Three charges in a plane, odd under reflection: a lower bound from the local energy, built term by term

Particles 1, 2 and 3 move in the xy plane with masses 1, 1 and 0.2 and charges −1, −1 and 2, and their centre of mass is at rest. The distances of 1 and 2 from 3 are a and b, and from each other u. Throughout, ∇² stands for Σ∇ᵢ²/mᵢ and ∇f·∇g for Σ∇ᵢf·∇ᵢg/mᵢ, summed over the moving particles. E is the lowest level with orbital angular momentum 0 whose spatial wave function is odd under y → −y. In units with ħ = 1, in which the Coulomb energy of unit charges at unit distance is 1,
  H = −∇²/2 + V, with V = −2/a − 2/b + 1/u.
A large variational calculation gives E ≈ −0.232589 (computed), and the continuum for this symmetry starts at −4/27 (the symmetry rules out s orbitals). The task is to prove a lower bound without a basis set.

Use Hylleraas's coordinates s = a + b, t = a − b and u. Let p = ab, and let c = (a² + b² − u²)/(2ab) be the cosine of the angle at 3. So V = 1/u − 2s/p, and the configurations are |t| ≤ u ≤ s. The Cartesian coordinates x₁, y₁, x₂, y₂ are measured from 3. The lowest state is unique and has no nodes beyond those that its symmetry forces, so it is χ times a function of s, t and u that is even in t, where χ = x₁y₂ − y₁x₂. As ∇²χ = 0, ∇²(χf) = χΔf, where Δf = ∇²f + 2∇χ·∇f/χ. Then
  |∇s|² = 12 + 10c, |∇t|² = 12 − 10c, |∇u|² = 2, ∇s·∇t = 0, ∇s·∇u = s(1 − c)/u, ∇t·∇u = t(1 + c)/u, Δs = 18s/p, Δt = −18t/p, Δu = 6/u.

The local energy of φ = χ exp(−S) is
  W = Hφ/φ = V + ΔS/2 − |∇S|²/2.
For any state ψ of this form, integration by parts gives ⟨ψ|H − W|ψ⟩ = ∫|∇ψ − ψ∇φ/φ|²/2 ≥ 0, so E ≥ inf W (Barta's inequality). Here S must be finite inside the region. It may have cusps, but no kink across a surface, which would add a delta function to W. W is concave in the coefficients of S, so optimizing them is a convex problem with one constraint for each configuration, and only a few constraints are active. Adding a multiple of f to S changes W at the rate Δf/2 − ∇S·∇f. It can raise the best bound by at most its coefficient times the sum of these rates, weighted by the active constraints' Lagrange multipliers. Limits are for ε → 0⁺. Where W diverges, the constraint is that its leading coefficient is not negative, and the rates are those of that coefficient. The rates use the printed coefficients. Multipliers and optimized values are only computed. The multipliers add up to 1, apart from those where W diverges, and negligible ones are left out. “Proved” means that W ≥ the bound, with its denominators cleared, was verified rigorously for all configurations by Bernstein subdivision. Proved bounds are rounded down, and the gaps and their percentages come from the bounds and E as printed.

Start with S = αs + βu, for which
  W = (3β + 1)/u − 6α² − β² − αβs(1 − c)/u + (9α − 2)s/p − 5α²c.
With β = 0 and α = 0.223, E ≥ −0.55 is proved, which leaves a gap of 0.32 to the computed E.
At the optimum, the active constraints are:
  (1) s = 2/ε, t = 1/ε, u = 1/ε (both far away, in line on the same side of 3): W → −11α² − β², multiplier 1
  (2) s = 10 + ε, t = 10, u = 10 (particle 2 at 3, in line on the same side of 3): εW → 18α − 4, multiplier 0.27

Each new term comes from a scan of simple ones, with constants sized from the variational wave function. Every candidate in turn is added, with all the coefficients roughly optimized, and one is picked by how much of the gap it closes, with a penalty for a long Δf. The other candidates shown are sampled afterwards, favouring those that gain, but leaving out any that beat it or nearly tie. Pairs of the candidates shown are tried too, though some may be skipped. A pair is kept only if it looks clearly better than those tried that include the term picked and have no tiny coefficient. The search also tries dropping a term that it added earlier, or changing any constant in it. These tries are reported only when they are adopted.

Round 1. About 100 candidates are tried for a term γf, including these:
  f = t²/(5 + s)³, Δf = 4(6 − 5c)/(5 + s)³ − 36t²/(p(5 + s)³) − 54st²/(p(5 + s)⁴) + 24t²(6 + 5c)/(5 + s)⁵.
  f = ln(10 + a) + ln(10 + b), Δf = 18/(a(10 + a)) − 6/(10 + a)² + 18/(b(10 + b)) − 6/(10 + b)².
  f = t²/u, Δf = −2t²(3 + 2c)/u³ + 4(6 − 5c)/u − 36t²/(up).
  f = u²/(50 + s)², Δf = 16/(50 + s)² + 8s(c − 1)/(50 + s)³ − 36su²/(p(50 + s)³) + 12u²(6 + 5c)/(50 + s)⁴.
With all the coefficients optimized again:
  f | rates at (1), (2) | weighted sum | best γ | bound
  t²/(5 + s)³ | 0, −0.21 | −0.057 | no gain (meaning under about 1% of what is left to gain)
  ln(10 + a) + ln(10 + b) | 0, 1.8 | 0.49 | 3.6 | −0.32
  t²/u | 0, −36 | −9.7 | −0.015 | −0.43
  u²/(50 + s)² | 0, −0.017 | −0.0046 | no gain
Keep ln(10 + a) + ln(10 + b), so that S = αs + βu + γ(ln(10 + a) + ln(10 + b)).
With γ = 3.6, β = 0.16 and α = −0.04, E ≥ −0.322 is proved, which leaves a gap of 0.089.
At the optimum, the active constraints are:
  (1) s = 15.5, t = 8.7, u = 9.4 (32° apart as seen from 3): multiplier 0.92
  (2) s = 1/ε + 7.7, t = 1/ε, u = 1/ε + 7.7 (particle 1 far away, in line on opposite sides of 3): multiplier 0.08
Constraint (2) lies on s = 1/ε + ℓ, t = 1/ε, u = 1/ε + ℓ for some ℓ, where
  W → 2(9α − 2)/ℓ + 18γ/(ℓ(10 + 0.5ℓ)) − (11γ² + 12γ)/(4(10 + 0.5ℓ)²) − (α + β + 0.5γ/(10 + 0.5ℓ))².

Round 2. About 90 candidates are tried for a term δf, including these:
  f = t²/(10 + u), Δf = 4(6 − 5c)/(10 + u) − 36t²/(p(10 + u)) − 2t²(5 + 2c)/(u(10 + u)²) + 4t²/(10 + u)³.
  f = t²/(100 + t²), Δf = 4(6 − 5c)/(100 + t²) − 36t²/(p(100 + t²)) + 20t²(5c − 6)/(100 + t²)² + 36t⁴/(p(100 + t²)²) + 16t⁴(6 − 5c)/(100 + t²)³.
  f = t²/u.
  f = u/(20 + s)², Δf = 6/(u(20 + s)²) + 4s(c − 1)/(u(20 + s)³) − 36su/(p(20 + s)³) + 12u(6 + 5c)/(20 + s)⁴.
With all the coefficients optimized again:
  f | rates at (1), (2) | weighted sum | best δ | bound
  t²/(10 + u) | −1.7, 1.5 | −1.4 | −0.046 | −0.273
  t²/(100 + t²) | −0.12, 0 | −0.11 | −0.21 | −0.309
  t²/u | −3.5, 1.5 | −3.1 | −0.027 | −0.271
  u/(20 + s)² | 0.00049, 0 | 0.00045 | 110 | −0.286
Keep t²/u, so that S = αs + βu + γ(ln(10 + a) + ln(10 + b)) + δt²/u.
With δ = −0.027, γ = 0.8, β = 0.1 and α = 0.127, E ≥ −0.272 is proved, which leaves a gap of 0.039.
At the optimum, the active constraints are:
  (1) s = 11, t = 0, u = 6.8 (76° apart as seen from 3): multiplier 0.69
  (2) s = 39.2, t = 28.9, u = 28.9 (in line on the same side of 3): multiplier 0.31
  (3) s = ε, t = 0, u = ε (both at 3, in line on opposite sides of 3): εW → 36α + 3β + 3.6γ + 22δ − 7, multiplier 0.001
Constraint (1) lies on t = 0, where
  W = −10δ(s² − 2u²)/(s²u) + 4(9α − 2)/s + (3β + 12δ + 1)/u + 36γ/(s(10 + 0.5s)) − 6γ/(10 + 0.5s)² − 11(s² − u²)(α + γ/(10 + 0.5s))²/s² − (αu/s + β + γu/(s(10 + 0.5s)))².

Round 3. About 90 candidates are tried for a term ηf, including these:
  f = ln(500 + s²), Δf = 4(6 + 5c)/(500 + s²) + 36s²/(p(500 + s²)) − 8s²(6 + 5c)/(500 + s²)².
  f = u², Δf = 16. It makes ε²W → −4η² at s = 1/ε, t = 0, u = 1/ε, so η = 0.
  f = ln(20 + s − u), Δf = −6/(u(20 + s − u)) + 18s/(p(20 + s − u)) − 2(7 + 5c)/(20 + s − u)² + 2s(1 − c)/(u(20 + s − u)²).
  f = u²/(s + u), Δf = 16/(s + u) + 4s(c − 1)/(s + u)² − 14u/(s + u)² − 18su²/(p(s + u)²) + 4su(1 − c)/(s + u)³ + 4u²(7 + 5c)/(s + u)³.
One more from the sample is left out, because its weighted sum of rates is unreliable.
With all the coefficients optimized again:
  f | rates at (1), (2), (3) | weighted sum | best η | bound
  ln(500 + s²) | 0.035, −0.066, 0 | 0.0037 | 0.24 | −0.270
  ln(20 + s − u) | 0.011, −0.064, 1.7 | −0.011 | −2.3 | −0.261
  u²/(s + u) | 0.055, 0.34, −6.8 | 0.14 | 0.21 | −0.256
Keep u²/(s + u), so that S = αs + βu + γ(ln(10 + a) + ln(10 + b)) + δt²/u + ηu²/(s + u).
With η = 0.2, δ = −0.02, γ = 1.4, β = −0.02 and α = 0.12, E ≥ −0.257 is proved, which leaves a gap of 0.024.
At the optimum, the active constraints are:
  (1) s = 18, t = 6.9, u = 10 (52° apart as seen from 3): multiplier 0.86
  (2) s = 6.7, t = 0, u = 6.7 (in line on opposite sides of 3): multiplier 0.14
Constraint (2) lies on s = u, t = 0, where
  W = (144α + 12β + 88δ − 27η − 28)/(4u) + 36γ/(u(10 + 0.5u)) − 6γ/(10 + 0.5u)² − (α + β + 0.5η + γ/(10 + 0.5u))².

Round 4. About 90 candidates are tried for a term ζf, including these:
  f = u³/(5 + s)³, Δf = 30u/(5 + s)³ + 18su(c − 1)/(5 + s)⁴ − 54su³/(p(5 + s)⁴) + 24u³(6 + 5c)/(5 + s)⁵.
  f = u²/(5 + s)³, Δf = 16/(5 + s)³ + 12s(c − 1)/(5 + s)⁴ − 54su²/(p(5 + s)⁴) + 24u²(6 + 5c)/(5 + s)⁵.
  f = ln(500 + u²), Δf = 16/(500 + u²) − 8u²/(500 + u²)².
  f = u³/(20 + s)³, Δf = 30u/(20 + s)³ + 18su(c − 1)/(20 + s)⁴ − 54su³/(p(20 + s)⁴) + 24u³(6 + 5c)/(20 + s)⁵.
With all the coefficients optimized again:
  f | rates at (1), (2) | weighted sum | best ζ | bound
  u³/(5 + s)³ | 0.029, −0.24 | −0.0087 | −0.16 | −0.2545
  u²/(5 + s)³ | 0.0026, −0.036 | −0.0028 | −1.7 | −0.2509
  ln(500 + u²) | 0.0028, −0.00092 | 0.0023 | 3.7 | −0.2482
  u³/(20 + s)³ | 0.0035, −0.0088 | 0.0018 | 1.0 | −0.2543
Keep ln(500 + u²), so that S = αs + βu + γ(ln(10 + a) + ln(10 + b)) + δt²/u + ηu²/(s + u) + ζ ln(500 + u²).
With ζ = 4, η = 0.22, δ = −0.02, γ = 1.6, β = −0.18 and α = 0.109, E ≥ −0.2488 is proved, which leaves a gap of 0.016.
At the optimum, the active constraints are:
  (1) s = 24, t = 15.1, u = 18.3 (67° apart as seen from 3): multiplier 0.46
  (2) s = 15.2, t = 0, u = 6.7 (52° apart as seen from 3): multiplier 0.46
  (3) s = 5.6, t = 0, u = 5.6 (in line on opposite sides of 3): multiplier 0.08

Round 5. About 90 candidates are tried for a term κf, including these:
  f = su²/(200 + s² + t²).
  f = ln(100 + s²), Δf = 4(6 + 5c)/(100 + s²) + 36s²/(p(100 + s²)) − 8s²(6 + 5c)/(100 + s²)².
  f = u/(5 + s)², Δf = 6/(u(5 + s)²) + 4s(c − 1)/(u(5 + s)³) − 36su/(p(5 + s)³) + 12u(6 + 5c)/(5 + s)⁴.
  f = t²/(30 + u), Δf = 4(6 − 5c)/(30 + u) − 36t²/(p(30 + u)) − 2t²(5 + 2c)/(u(30 + u)²) + 4t²/(30 + u)³.
  f = st²/(500 + s² + t²), Δf = 4s(6 − 5c)/(500 + s² + t²) − 18st²/(p(500 + s² + t²)) + 8st²(5c − 24)/(500 + s² + t²)² − 36s³t²/(p(500 + s² + t²)²) + 36st⁴/(p(500 + s² + t²)²) + 16s³t²(6 + 5c)/(500 + s² + t²)³ + 16st⁴(6 − 5c)/(500 + s² + t²)³.
  f = s², Δf = 24 + 36s²/p + 20c. It makes ε²W → −44κ² at s = 1/ε + 10, t = 0, u = 10, so κ = 0.
With all the coefficients optimized again:
  f | rates at (1), (2), (3) | weighted sum | best κ | bound
  su²/(200 + s² + t²) | 0.041, 0.10, 0.63 | 0.12 | 0.026 | −0.2464
  ln(100 + s²) | −0.0185, −0.105, 0.514 | −0.016 | −0.19 | −0.2464
  u/(5 + s)² | 0.00096, 0.0040, −0.056 | −0.0022 | −0.47 | −0.2474
  t²/(30 + u) | −0.60, 0.16, 0.62 | −0.15 | −0.049 | −0.2438
  st²/(500 + s² + t²) | −0.60, 0.12, 0.23 | −0.20 | −0.058 | −0.2395
Keep st²/(500 + s² + t²), so that S = αs + βu + γ(ln(10 + a) + ln(10 + b)) + δt²/u + ηu²/(s + u) + ζ ln(500 + u²) + κst²/(500 + s² + t²).
With κ = −0.06, ζ = 5.4, η = 0.195, δ = −0.0086, γ = 1.35, β = −0.207 and α = 0.119, E ≥ −0.2398 is proved, which leaves a gap of 0.0072.
At the optimum, the active constraints are:
  (1) s = 15.7, t = 4.9, u = 7.5 (45° apart as seen from 3): multiplier 0.464
  (2) s = 19.7, t = 6, u = 13 (76° apart as seen from 3): multiplier 0.44
  (3) s = 16, t = 8.8, u = 16 (in line on opposite sides of 3): multiplier 0.09
  (4) s = 1, t = 0, u = 1 (in line on opposite sides of 3): multiplier 0.006
  (5) s = ε + ε², t = ε, u = ε (both at 3, in line on the same side of 3): ε²W → 18α + 9γ/5 − 36δ − 9η/2 − 4, multiplier 0.0055

Round 6. About 55 candidates are tried for a term νf, including these:
  f = t²u/s², Δf = 2t²(3 + 4c)/(s²u) + 4u(6 − 5c)/s² + 12t²u(6 + 5c)/s⁴ − 72t²u/(s²p).
  f = u²/s, Δf = 4(3 + c)/s + 4u²(6 + 5c)/s³ − 18u²/(sp).
  f = u²/(5 + s)², Δf = 16/(5 + s)² + 8s(c − 1)/(5 + s)³ − 36su²/(p(5 + s)³) + 12u²(6 + 5c)/(5 + s)⁴.
  f = ln(100 + s²).
  f = s². It makes ε²W → −44ν² at s = 1/ε + 10, t = 0, u = 10, so ν = 0.
With all the coefficients optimized again:
  f | rates at (1), (2), (3), (4), (5) | weighted sum | best ν | bound
  t²u/s² | 0.25, 0.35, −1.1, 22, −72 | −0.093 | no gain
  u²/s | 0.78, 0.27, −3.5, −30, −18 | −0.11 | −0.020 | −0.2382
  u²/(5 + s)² | 0.039, 0.020, −0.18, −0.16, 0 | 0.0097 | 0.066 | −0.2392
  ln(100 + s²) | −0.099, −0.050, 0.23, 0.73, 0 | −0.043 | −0.094 | −0.2375
Keep ln(100 + s²), so that S = αs + βu + γ(ln(10 + a) + ln(10 + b)) + δt²/u + ηu²/(s + u) + ζ ln(500 + u²) + κst²/(500 + s² + t²) + ν ln(100 + s²).
With ν = −0.1, κ = −0.06, ζ = 5.6, η = 0.18, δ = −0.009, γ = 1.3, β = −0.209 and α = 0.127, E ≥ −0.2379 is proved, which leaves a gap of 0.0053.

In all, S = 0.127s − 0.209u + 1.3(ln(10 + a) + ln(10 + b)) − 0.009t²/u + 0.18u²/(s + u) + 5.6 ln(500 + u²) − 0.06st²/(500 + s² + t²) − 0.1 ln(100 + s²)
gives E ≥ −0.2379. The gap is 1.7% of the first one, and 6.3% of the binding energy. Optimized, all the terms give −0.2375, and leaving out one that was added earlier would give:
  without ln(10 + a) + ln(10 + b): −0.410
  without t²/u: −0.2442
  without u²/(s + u): −0.255
  without ln(500 + u²): −0.2496
  without st²/(500 + s² + t²): −0.2464